Local energies for a lattice exciton on a graph of seven sites and twelve bonds

The bonds ⟨ij⟩ are 1–2, 1–3, 2–3, 2–4, 2–5, 3–4, 3–5, 3–6, 3–7, 4–5, 4–6, 5–7. An electron hops with amplitude −t and a hole with −t′. They have energy U on the same site and V on bonded sites. Enclose the lowest eigenvalue E₀ for
  (a) t = 2 on 2–4, 2–5, 4–5 and 3 elsewhere; t′ = 3 on 1–2, 2–4, 2–5, 4–5, 4–6, 5–7 and 2 elsewhere; U = −6; V = −1
  (b) t = 2; t′ = 3; U = −8; V = −1

Bounds are rounded outwards (lower ones down, upper ones up). Percentages come from the rounded numbers as printed.

(a) Let ψ depend on the particles' sites, in the order named. No off-diagonal element is positive, so by Perron–Frobenius some ground state is nonnegative and has every symmetry. Up to the site permutations (1 6 7)(2 4 5) and (1 6)(2 4), the amplitudes (with their weights) are ψ₁ on [1,1] (3), ψ₂ on [1,2] (3), ψ₃ on [1,3] (3), ψ₄ on [1,4] (6), ψ₅ on [1,6] (6), ψ₆ on [2,1] (3), ψ₇ on [2,2] (3), ψ₈ on [2,3] (3), ψ₉ on [2,4] (6), ψ₁₀ on [2,6] (6), ψ₁₁ on [3,1] (3), ψ₁₂ on [3,2] (3), ψ₁₃ on [3,3] (1). The weight w counts the configurations that share an amplitude. H is symmetric for the squared norm Σ wψ², and ⟨H⟩ = Σ wψ(Hψ)/Σ wψ². On the amplitudes, H acts as
  (Hψ)₁ = −6ψ₁ − 3ψ₂ − 2ψ₃ − 3ψ₆ − 3ψ₁₁
  (Hψ)₂ = −3ψ₁ − ψ₂ − 2ψ₃ − 6ψ₄ − 3ψ₇ − 3ψ₁₂
  (Hψ)₃ = −2ψ₁ − 2ψ₂ − ψ₃ − 4ψ₄ − 4ψ₅ − 3ψ₈ − 3ψ₁₃
  (Hψ)₄ = −3ψ₂ − 2ψ₃ − 3ψ₄ − 3ψ₅ − 3ψ₉ − 3ψ₁₂
  (Hψ)₅ = −2ψ₃ − 3ψ₄ − 3ψ₁₀ − 3ψ₁₁
  (Hψ)₆ = −3ψ₁ − ψ₆ − 3ψ₇ − 2ψ₈ − 4ψ₁₀ − 3ψ₁₁
  (Hψ)₇ = −3ψ₂ − 3ψ₆ − 6ψ₇ − 2ψ₈ − 10ψ₉ − 3ψ₁₂
  (Hψ)₈ = −3ψ₃ − 2ψ₆ − 2ψ₇ − 5ψ₈ − 4ψ₉ − 4ψ₁₀ − 3ψ₁₃
  (Hψ)₉ = −3ψ₄ − 5ψ₇ − 2ψ₈ − 6ψ₉ − 3ψ₁₀ − 3ψ₁₂
  (Hψ)₁₀ = −3ψ₅ − 2ψ₆ − 2ψ₈ − 3ψ₉ − 2ψ₁₀ − 3ψ₁₁
  (Hψ)₁₁ = −3ψ₁ − 6ψ₅ − 3ψ₆ − 6ψ₁₀ − ψ₁₁ − 3ψ₁₂ − 2ψ₁₃
  (Hψ)₁₂ = −3ψ₂ − 6ψ₄ − 3ψ₇ − 6ψ₉ − 3ψ₁₁ − 7ψ₁₂ − 2ψ₁₃
  (Hψ)₁₃ = −9ψ₃ − 9ψ₈ − 6ψ₁₁ − 6ψ₁₂ − 6ψ₁₃
The row sums are −17, −18, −19, −17, −11, −16, −27, −23, −22, −15, −24, −30, −36, so E₀ ≥ −36 (Gershgorin).

For any positive ψ, the lowest level is a weighted average of the entry-by-entry ratios Hψ/ψ, as the overlap of ψ with that nonnegative ground state shows. So the least ratio is a lower bound (Barta), while ⟨H⟩ is an upper bound. ψ = (2, 3, 3, 3, 2, 2, 5, 4, 4, 2, 3, 5, 6) gives Hψ = (−42, −63, −63, −57, −30, −48, −108, −85, −87, −43, −66, −122, −147), with ratios −21, −21, −21, −19, −15, −24, −21.6, −21.25, −21.75, −21.5, −22, −24.4, −24.5. The least gives E₀ ≥ −49/2 = −24.5, and ⟨H⟩ = (−252 − 567 − 567 − 1026 − 360 − 288 − 1620 − 1020 − 2088 − 516 − 594 − 1830 − 882)/(12 + 27 + 27 + 54 + 24 + 12 + 75 + 48 + 96 + 24 + 27 + 75 + 36) = −3870/179 ≤ −21.6201.

ψ = (6, 8, 8, 7, 4, 7, 14, 12, 11, 6, 9, 16, 20) gives Hψ = (−124, −174, −176, −154, −82, −142, −311, −254, −247, −122, −196, −353, −450), with ratios of about −20.67, −21.75, −22, −22, −20.5, −20.29, −22.21, −21.17, −22.45, −20.33, −21.78, −22.06, −22.5. The least gives E₀ ≥ −45/2 = −22.5, and ⟨H⟩ = (−2232 − 4176 − 4224 − 6468 − 1968 − 2982 − 13062 − 9144 − 16302 − 4392 − 5292 − 16944 − 9000)/(108 + 192 + 192 + 294 + 96 + 147 + 588 + 432 + 726 + 216 + 243 + 768 + 400) ≤ −21.8505.

Hence −22.5 ≤ E₀ ≤ −21.8505, a gap of 4.1% of the trial energy's depth below the best unsymmetrized configuration (at −6). Numerically (uncertified) E₀ ≈ −21.8828, so the lower bound has 95% of the slack.

(b) Now
  (Hψ)₁ = −8ψ₁ − 3ψ₂ − 3ψ₃ − 2ψ₆ − 2ψ₁₁
  (Hψ)₂ = −3ψ₁ − ψ₂ − 3ψ₃ − 6ψ₄ − 2ψ₇ − 2ψ₁₂
  (Hψ)₃ = −3ψ₁ − 3ψ₂ − ψ₃ − 6ψ₄ − 6ψ₅ − 2ψ₈ − 2ψ₁₃
  (Hψ)₄ = −3ψ₂ − 3ψ₃ − 3ψ₄ − 3ψ₅ − 2ψ₉ − 2ψ₁₂
  (Hψ)₅ = −3ψ₃ − 3ψ₄ − 2ψ₁₀ − 2ψ₁₁
  (Hψ)₆ = −2ψ₁ − ψ₆ − 3ψ₇ − 3ψ₈ − 4ψ₁₀ − 2ψ₁₁
  (Hψ)₇ = −2ψ₂ − 3ψ₆ − 8ψ₇ − 3ψ₈ − 10ψ₉ − 2ψ₁₂
  (Hψ)₈ = −2ψ₃ − 3ψ₆ − 3ψ₇ − 5ψ₈ − 6ψ₉ − 6ψ₁₀ − 2ψ₁₃
  (Hψ)₉ = −2ψ₄ − 5ψ₇ − 3ψ₈ − 6ψ₉ − 3ψ₁₀ − 2ψ₁₂
  (Hψ)₁₀ = −2ψ₅ − 2ψ₆ − 3ψ₈ − 3ψ₉ − 2ψ₁₀ − 2ψ₁₁
  (Hψ)₁₁ = −2ψ₁ − 4ψ₅ − 2ψ₆ − 4ψ₁₀ − ψ₁₁ − 3ψ₁₂ − 3ψ₁₃
  (Hψ)₁₂ = −2ψ₂ − 4ψ₄ − 2ψ₇ − 4ψ₉ − 3ψ₁₁ − 7ψ₁₂ − 3ψ₁₃
  (Hψ)₁₃ = −6ψ₃ − 6ψ₈ − 9ψ₁₁ − 9ψ₁₂ − 8ψ₁₃
The row sums are −18, −17, −23, −16, −10, −15, −28, −27, −21, −14, −19, −25, −38, so E₀ ≥ −38.

ψ = (2, 2, 2, 2, 1, 2, 4, 4, 3, 2, 2, 3, 5) gives Hψ = (−36, −40, −50, −33, −20, −42, −90, −82, −66, −35, −46, −74, −121), with ratios of about −18, −20, −25, −16.5, −20, −21, −22.5, −20.5, −22, −17.5, −23, −24.67, −24.2. The least gives E₀ ≥ −25, and ⟨H⟩ = (−216 − 240 − 300 − 396 − 120 − 252 − 1080 − 984 − 1188 − 420 − 276 − 666 − 605)/(12 + 12 + 12 + 24 + 6 + 12 + 48 + 48 + 54 + 24 + 12 + 27 + 25) = −6743/316 ≤ −21.3386.

ψ = (5, 6, 7, 5, 3, 6, 14, 12, 10, 5, 7, 12, 20) gives Hψ = (−105, −124, −152, −107, −60, −128, −302, −264, −215, −108, −157, −265, −445), with ratios of about −21, −20.67, −21.71, −21.4, −20, −21.33, −21.57, −22, −21.5, −21.6, −22.43, −22.08, −22.25. The least gives E₀ ≥ −157/7 ≥ −22.4286, and ⟨H⟩ = (−1575 − 2232 − 3192 − 3210 − 1080 − 2304 − 12684 − 9504 − 12900 − 3240 − 3297 − 9540 − 8900)/(75 + 108 + 147 + 150 + 54 + 108 + 588 + 432 + 600 + 150 + 147 + 432 + 400) ≤ −21.7216.

Hence −22.4286 ≤ E₀ ≤ −21.7216, a gap of 5.2% of the trial energy's depth below the best unsymmetrized configuration (at −8). Numerically E₀ ≈ −21.7374, so the lower bound has 98% of the slack.